The order of the low levels of He₂H₂⁴⁺ (trans chain, R = 1.5 bohr)

Two electrons move in the continuum around fixed nuclei: He(1), H(1), H(2) and He(2) form a chain with bonds R, bond angles of 120° and a dihedral angle of 180°, where R = 1.5. In atomic units Ĥ = h₁ + h₂ + 1/r₁₂, with h = −∇²/2 − 2/r_He(1) − 1/r_H(1) − 1/r_H(2) − 2/r_He(2). Energies omit the nuclear repulsion, 1/1.5 + 2·2/1.5 + 2·2/2.598 + 4/3.969 ≈ 5.881. The point group is C2h, with He(1) at (1.50, 1.30, 0), H(1) at (0.75, 0, 0), H(2) at (−0.75, 0, 0) and He(2) at (−1.50, −1.30, 0). Levels are numbered 1¹Ag, 2¹Ag, … in each sector. How much of their order can be proved?

Bounds are rounded outwards (lower ones down, upper ones up). Gaps come from the printed numbers.

The states of h below −1.11 are counted by the eigenvalues above 1 of its Birman–Schwinger kernel. Expanding that in 1540 Sturmians, with a bound on the rest, shows that eigenvalue number 18 is at most 0.965, so there are only 17: 6×ag + 6×bu + 3×au + 2×bg. Gaussian orbitals |i⟩ approximate those, and 3×ag + 4×bu + bg + au more allow for correlation. Bounds on their residuals prove h ≥ Σ eᵢ|i⟩⟨i| − 1.11(1 − P), where P projects on all 26. These are the main ones used below, with their radius about the centre of charge, their mean inverse distance from each kind of centre (which shows where they sit) and their e:

orbital | √⟨r²⟩ | ⟨1/r_He(1)⟩ | ⟨1/r_H(1)⟩ | e
1ag | 1.82 | 0.97 | 0.71 | −3.710
1bu | 2.00 | 1.11 | 0.59 | −3.606
2ag | 1.60 | 0.74 | 0.92 | −2.872
2bu | 1.80 | 0.52 | 0.84 | −2.254
1au | 2.0 | 0.45 | 0.58 | −2.050
3bu | 2.2 | 0.58 | 0.65 | −1.822
3ag | 2.4 | 0.48 | 0.50 | −1.749

Without repulsion a configuration has its bare energy, the sum of its e. A state with an electron outside P is only known to lie above −3.710 − 1.11 = −4.820, a ceiling on every bound from these orbitals. Bazley's projection restores part of the repulsion: by Cauchy–Schwarz, 1/r₁₂ is at least the operator that is (Q r₁₂ Q)⁻¹ on a set Q of configurations and 0 elsewhere, so that replacement lowers every level. Here Q holds all 676 products, and the true Ĥ in the same space gives upper bounds (40 s). Each gap is relative to the level's distance below the one-electron ion at −3.709.

level | leading configuration (uncertified) | its bare energy | lower | upper | gap
1¹Ag | (1ag)² 63% | −3.710 − 3.710 = −7.420 | −7.026 | −7.022 | 0.12%
1³Bu | 1ag 1bu 99% | −3.710 − 3.606 = −7.316 | −7.013 | −7.010 | 0.091%
1¹Bu | 1ag 1bu 81% | −3.710 − 3.606 = −7.316 | −6.445 | −6.393 | 1.9%
2¹Ag | (1bu)² 47% | −3.606 − 3.606 = −7.212 | −6.420 | −6.368 | 2.0%
1³Ag | 1ag 2ag 98% | −3.710 − 2.872 = −6.582 | −6.118 | −6.109 | 0.38%
2³Bu | 1bu 2ag 96% | −3.606 − 2.872 = −6.478 | −6.027 | −6.018 | 0.39%
3¹Ag | 1ag 2ag 69% | −3.710 − 2.872 = −6.582 | −5.885 | −5.810 | 3.6%
2¹Bu | 1bu 2ag 66% | −3.606 − 2.872 = −6.478 | −5.841 | −5.774 | 3.2%
3³Bu | 1ag 2bu 94% | −3.710 − 2.254 = −5.964 | −5.519 | −5.508 | 0.61%
3¹Bu | 1ag 2bu 72% | −3.710 − 2.254 = −5.964 | −5.439 | −5.407 | 1.9%
2³Ag | 1bu 2bu 92% | −3.606 − 2.254 = −5.860 | −5.429 | −5.419 | 0.58%
4¹Ag | 1bu 2bu 74% | −3.606 − 2.254 = −5.860 | −5.396 | −5.373 | 1.4%
1³Au | 1ag 1au 92% | −3.710 − 2.050 = −5.760 | −5.362 | −5.352 | 0.61%
1¹Au | 1ag 1au 88% | −3.710 − 2.050 = −5.760 | −5.333 | −5.316 | 1.1%
1¹Bg | 1bu 1au 79% | −3.606 − 2.050 = −5.656 | −5.282 | −5.274 | 0.51%
1³Bg | 1bu 1au 85% | −3.606 − 2.050 = −5.656 | −5.277 | −5.269 | 0.51%
5¹Ag | (2ag)² 71% | −2.872 − 2.872 = −5.744 | −5.145 | −5.106 | 2.8%
4³Bu | 1ag 3bu 80% | −3.710 − 1.822 = −5.532 | −5.100 | −5.080 | 1.5%
3³Ag | 1ag 3ag 51% | −3.710 − 1.749 = −5.459 | −5.075 | −5.060 | 1.1%

The same calculation puts every other level at −5.040 or above, so exactly 10·1 + 9·3 = 37 states lie lower, counting each level's spin and spatial degeneracy. The proved order is 1¹Ag < 1³Bu < {1¹Bu, 2¹Ag} < 1³Ag < 2³Bu < {3¹Ag, 2¹Bu} < 3³Bu < {3¹Bu, 2³Ag} < 4¹Ag < 1³Au < 1¹Au < {1¹Bg, 1³Bg} < 5¹Ag < 4³Bu < 3³Ag, with overlapping enclosures in braces. Repulsion puts 2³Bu below 3¹Ag, although 1bu 2ag starts 0.104 above 1ag 2ag.

Separate Temple–Lehmann bounds with correlated Gaussians narrow 1¹Ag to [−7.0225461, −7.0225021], 1³Bu to [−7.0102827, −7.0102687], 1¹Bu to [−6.399902, −6.399767], 2¹Ag to [−6.37478, −6.37463] and 3¹Ag to [−5.82255, −5.82212]. That sharpens the order to 1¹Ag < 1³Bu < 1¹Bu < 2¹Ag < 1³Ag < 2³Bu < {2¹Bu, 3¹Ag} < 3³Bu < {3¹Bu, 2³Ag} < 4¹Ag < 1³Au < 1¹Au < {1¹Bg, 1³Bg} < 5¹Ag < 4³Bu < 3³Ag.

Where one configuration makes up at least half of both a triplet and a singlet of the same symmetry, the best of these enclosures test Hund's rule. The means are those of the pure configuration in each spin:

configuration | levels | ⟨r₁₂⟩ | ⟨1/r₁₂⟩ | singlet − triplet | lower level
1ag 1bu | 1³Bu, 1¹Bu | 3.46, 1.24 | 0.314, 1.11 | [0.6103667, 0.6105157] | triplet
1ag 2ag | 1³Ag, 3¹Ag | 2.30, 2.04 | 0.494, 0.792 | [0.28645, 0.29588] | triplet
1bu 2ag | 2³Bu, 2¹Bu | 2.60, 2.01 | 0.476, 0.742 | [0.177, 0.253] | triplet
1ag 2bu | 3³Bu, 3¹Bu | 2.46, 2.25 | 0.481, 0.612 | [0.069, 0.112] | triplet
1bu 2bu | 2³Ag, 4¹Ag | 2.52, 2.45 | 0.468, 0.552 | [0.023, 0.056] | triplet
1ag 1au | 1³Au, 1¹Au | 2.63, 2.44 | 0.448, 0.525 | [0.019, 0.046] | triplet
1bu 1au | 1³Bg, 1¹Bg | 2.68, 2.64 | 0.440, 0.480 | [−0.013, 0.003] | undecided